Zero-point isotope shift between ³²S¹H⁺ and ³²S²H⁺

The ³Σ⁻ state of ³²S¹H⁺, not rotating and with electron spin ignored, is modelled in cm⁻¹ on the whole line by

H = −49.864 d²/dx² + V, V = 32900y² − 1100y³ + 1700y⁴ − 700y⁵, y = 1 − e⁻ˣ < 1.

Here x = 1.7(r − 1.363) for a bond length r in Å, and the reduced mass 0.97703 u gives the kinetic coefficient K = 49.864. V was fitted to CCSD(T)/def2-TZVPP energies from 1.09 to 1.94 Å (rms error 9 cm⁻¹ about its unrounded minimum) and made to keep a single well outside that range; the rounded numbers define H.

For ³²S²H⁺ (reduced mass 1.8947 u) V is the same and K = 25.713. With E(K) the lowest eigenvalue, bound Δ = E(49.864) − E(25.713), and the rms spread of r in ³²S¹H⁺. All claims are about this model, not about experiment.

Bounds, including derived ones and any figure marked "at least", are rounded outwards (lower ones down, upper ones up). Percentages of Δ come from the printed bounds, and ⟨V⟩ is the printed upper bound less the kinetic energy.

Sturm's theorem gives V ≥ 32707(y − 0.00015)² − 0.12, a Morse curve, so at each K used below

E(K) ≥ 0.99985√(32707K) − K/4 − 0.12.

This is 1264.29 for ³²S¹H⁺ and 910.37 for ³²S²H⁺. The state exp(−px − be⁻ˣ) has kinetic energy Kp/2. For ³²S¹H⁺, p = 25.27 and b = 25.8 give 630.0316 and ⟨V⟩ ≈ 639.8057, so E ≤ 1269.8373, with energy variance 111.9. For ³²S²H⁺, p = 35.37 and b = 35.9 give 454.7344 and ⟨V⟩ ≈ 459.3589, so E ≤ 914.0933, with energy variance 35.38. From V ≥ 32700y² − 4, the next levels are at least 3714 and 2689. Temple's inequality subtracts 111.9/2444.2 and 35.38/1774.9, leaving the lower bounds 1269.7914 and 914.0732.

Subtracting gives 350.1 ≤ Δ ≤ 359.5 with the Morse bound. But H is linear in K, so E(K) is concave, and the slope Δ/24.151 lies between those of chords reaching a distance h further out on either side, to fictitious masses. Errors in E are then multiplied by 24.151/h, while curvature costs more as h grows. With h = 4, the Morse formula gives E(53.864) ≥ 1313.51 and E(21.713) ≥ 837.03, so

(1313.51 − 1269.8373)/4 ≤ Δ/24.151 ≤ (914.0933 − 837.03)/4, or 263 ≤ Δ ≤ 466.

The table repeats this with three grades of bound on E, each also calculated at the fictitious masses. The last multiplies the trial state by a sextic in y (4 ms per mass), which gives [1269.824619, 1269.824620] and [914.087094, 914.087095] for the two real ones.

Δ from | Morse | Temple | Temple, 7 functions
subtraction | [350.1, 359.5] | [355.698, 355.765] | [355.737524, 355.737526]
h = 10 | [275, 487] | [290, 480] | [290, 480]
h = 4 | [263, 466] | [298, 445] | [298, 445]
h = 1 | [167, 519] | [302, 432] | [303, 431]
h = 0.3 | [−144, 726] | [300, 430] | [304, 428]
h = 0.05 | [−2380, 2224] | [282, 437] | [304, 427]

With the Morse bound, subtraction (2.6% of Δ) beats the best chords (57%, at h = 4). With Temple's, subtraction (0.019% of Δ) beats the best chords (37%, at h = 1). With 7 functions, subtraction (5.6×10⁻⁷% of Δ) beats the best chords (35%, at h = 0.05). The table's best ends give 355.737524 ≤ Δ ≤ 355.737526 cm⁻¹. The harmonic rule √32900·(√49.864 − √25.713) = 361.070 is too high by at least 5.3; less the Morse term 24.151/4 it is 355.032, too low by at least 0.70.

The slope dE/dK is ⟨−d²/dx²⟩. Chords to K = 49.864 ± 0.05, with 11 functions, put it between 12.6191 and 12.6256, so Heisenberg's inequality gives Var x ≥ 1/(4·12.6256). In the other direction, the sum rule Σₙ(Eₙ − E₀)|x₀ₙ|² = 49.864 gives Var x ≤ 49.864/(E₁ − E₀). From V ≥ 32800(y − 0.0008)² − 5, E₂ ≥ 6072, and Lehmann's method with 10 functions proves E₁ − E₀ ≥ 2464.05. Dividing by the scale 1.7 Å⁻¹, the rms spread of r in ³²S¹H⁺ lies in [8.277, 8.368] pm. A grid solution has 8.323 pm, with 2.2% of the sum rule beyond n = 1 (both uncertified). The harmonic value 8.2070 pm is too low by at least 0.070 pm.

Gaps and ratios use the printed bounds unless stated. Intermediate decimals and uncertified values are each rounded from full precision, but the Morse term is subtracted from the harmonic rule as printed.